Weighted Anderson clusters for a spin-½ Heisenberg strip with three sites and three squares per cell

Each cell n ∈ ℤ has spins aₙ, bₙ and cₙ of length ½ (ħ = 1), and

H = Σₙ [aₙ·bₙ + aₙ·cₙ + bₙ·bₙ₊₁ + bₙ·cₙ₊₁ + cₙ·bₙ₊₁].

Bound the ground-state energy per cell, e, by sharing each coupling among its copies in a finite cluster, equally and then optimally.

Gaps and percentage ranges come from the printed, rounded bounds, and the ranges are rounded outwards (lower ends down, upper ends up).

If the translates of K add up to H, then e is at least K's lowest level. All bounds are verified and rounded outwards. On the consecutive sites b₁, c₁, a₂, b₂, c₂ (written b₁…c₂), equal shares give

K = a₂·b₂ + a₂·c₂ + b₁·b₂ + b₁·c₂ + c₁·b₂.

The sectors of K begin at −2.202 for total spin ½ (5 multiplets), −0.991 for 3/2 (4) and 1.25 for 5/2 (1). The lowest is a root of 64λ³ + 208λ² + 140λ − 17. So e ≥ −2.202.

On c₁…c₃, equal shares give

K = (1/2) (a₂·b₂ + a₃·b₃ + a₂·c₂ + a₃·c₃ + c₁·b₂ + c₂·b₃) + b₂·b₃ + b₂·c₃.

The sectors of K begin at −2.0604 for total spin ½ (14 multiplets), −1.604 for 3/2 (14), −0.805 for 5/2 (6) and 1.25 for 7/2 (1). So e ≥ −2.061.

The lowest multiplet has ⟨a₂·b₂⟩ = −0.25 and ⟨a₃·b₃⟩ = −0.43; ⟨a₂·c₂⟩ = −0.63 and ⟨a₃·c₃⟩ = −0.51; ⟨c₁·b₂⟩ = −0.23 and ⟨c₂·b₃⟩ = −0.30. To first order, moving part of a positive coupling to a copy with a higher mean raises the level. Optimizing and rounding gives

K = 0.9 a₂·b₂ + 0.1 a₃·b₃ + 0.5 a₂·c₂ + 0.5 a₃·c₃ + b₂·b₃ + b₂·c₃ + 0.8 c₁·b₂ + 0.2 c₂·b₃.

The sectors of K begin at −2.016 for total spin ½, −1.646 for 3/2, −1.113 for 5/2 and 1.25 for 7/2. So e ≥ −2.016.

Matrix-product states of bond dimension χ give e ≤ −1.530 (χ = 2), −1.741 (χ = 4), −1.772 (χ = 8), −1.778 (χ = 16) and −1.780 (χ = 32 to 48). For 12 of the 25 clusters tried, picked by their results, the table has the lower bound with equal shares, that level's total spin, and the bound with optimized shares. A gap is the distance to −1.780 as a fraction of |e| ≈ 1.780.

cluster | spins | states | equal shares | total spin | gap | optimized | gap | time
b₁…c₂ | 5 | 32 | −2.202 | ½ | 24% | −2.202 | 24% | 0.01 s
a₁…c₂ | 6 | 64 | −2.197 | 0 | 23% | −2.197 | 23% | 0.01 s
c₁…c₃ | 7 | 128 | −2.061 | ½ | 16% | −2.016 | 13% | 0.02 s
b₁…c₃ | 8 | 256 | −1.919 | 1 | 7.8% | −1.883 | 5.8% | 0.07 s
a₁…c₃ | 9 | 512 | −1.928 | ½ | 8.3% | −1.877 | 5.4% | 0.1 s
b₁…b₄ | 10 | 1024 | −1.931 | 1 | 8.5% | −1.871 | 5.1% | 0.1 s
a₁…b₄ | 11 | 2048 | −1.931 | ½ | 8.5% | −1.867 | 4.9% | 0.3 s
b₁…c₄ | 11 | 2048 | −1.911 | ½ | 7.4% | −1.855 | 4.2% | 0.2 s
c₁…a₅ | 11 | 2048 | −1.949 | ½ | 9.5% | −1.877 | 5.4% | 0.3 s
a₁…c₄ | 12 | 4096 | −1.915 | 0 | 7.6% | −1.855 | 4.2% | 0.9 s
b₁…b₅ | 13 | 8192 | −1.911 | ½ | 7.4% | −1.836 | 3.1% | 1 s
b₁…c₅ | 14 | 16384 | −1.860 | 1 | 4.5% | −1.819 | 2.2% | 3 s

So −1.819 ≤ e ≤ −1.780. The lower bound comes from the row b₁…c₅, whose shares are listed below. Optimized, b₁…c₄ already beats the −1.860 of 14 spins with equal shares.

On b₁…c₅, the rounded shares below, listed from left to right, prove e ≥ −1.819. At the optimum, some state of the lowest level gives all copies of a term one mean. The means are uncertified.

term | copies' means at equal shares | new shares | common mean at the optimum | trial state
aₙ·bₙ | −0.36, −0.38, −0.36, −0.40 | 0.26, 0.42, 0.29, 0.03 | −0.366 | −0.370
aₙ·cₙ | −0.45, −0.51, −0.49, −0.55 | 0.28, 0.39, 0.28, 0.05 | −0.516 | −0.513
bₙ·bₙ₊₁ | −0.36, −0.28, −0.28, −0.35 | 0.13, 0.35, 0.37, 0.15 | −0.309 | −0.297
bₙ·cₙ₊₁ | −0.45, −0.28, −0.29, −0.33 | 0.11, 0.3, 0.38, 0.21 | −0.312 | −0.300
cₙ·bₙ₊₁ | −0.36, −0.28, −0.28, −0.37 | 0.17, 0.38, 0.33, 0.12 | −0.315 | −0.300

The classical energy is −1.25, so fluctuations deepen it by 42.4 to 45.6%. Linear spin-wave theory gives −1.7162, above [−1.819, −1.780].

With coupling J on cₙ·bₙ₊₁, the cluster c₁…c₃ has these rounded best shares. The upper bounds use χ ≤ 16.

J | equal-share bound | shares of aₙ·bₙ | aₙ·cₙ | cₙ·bₙ₊₁ | e ≥ | e ≤
0.25 | −1.926 | 1, 0 | 0.5, 0.5 | 0.5, −0.25 | −1.813 | −1.602
0.5 | −1.958 | 1, 0 | 0.5, 0.5 | 0.5, 0 | −1.870 | −1.650
1.5 | −2.223 | 0.9, 0.1 | 0.7, 0.3 | 1, 0.5 | −2.198 | −1.948
2 | −2.440 | 0.9, 0.1 | 0.8, 0.2 | 1.2, 0.8 | −2.411 | −2.158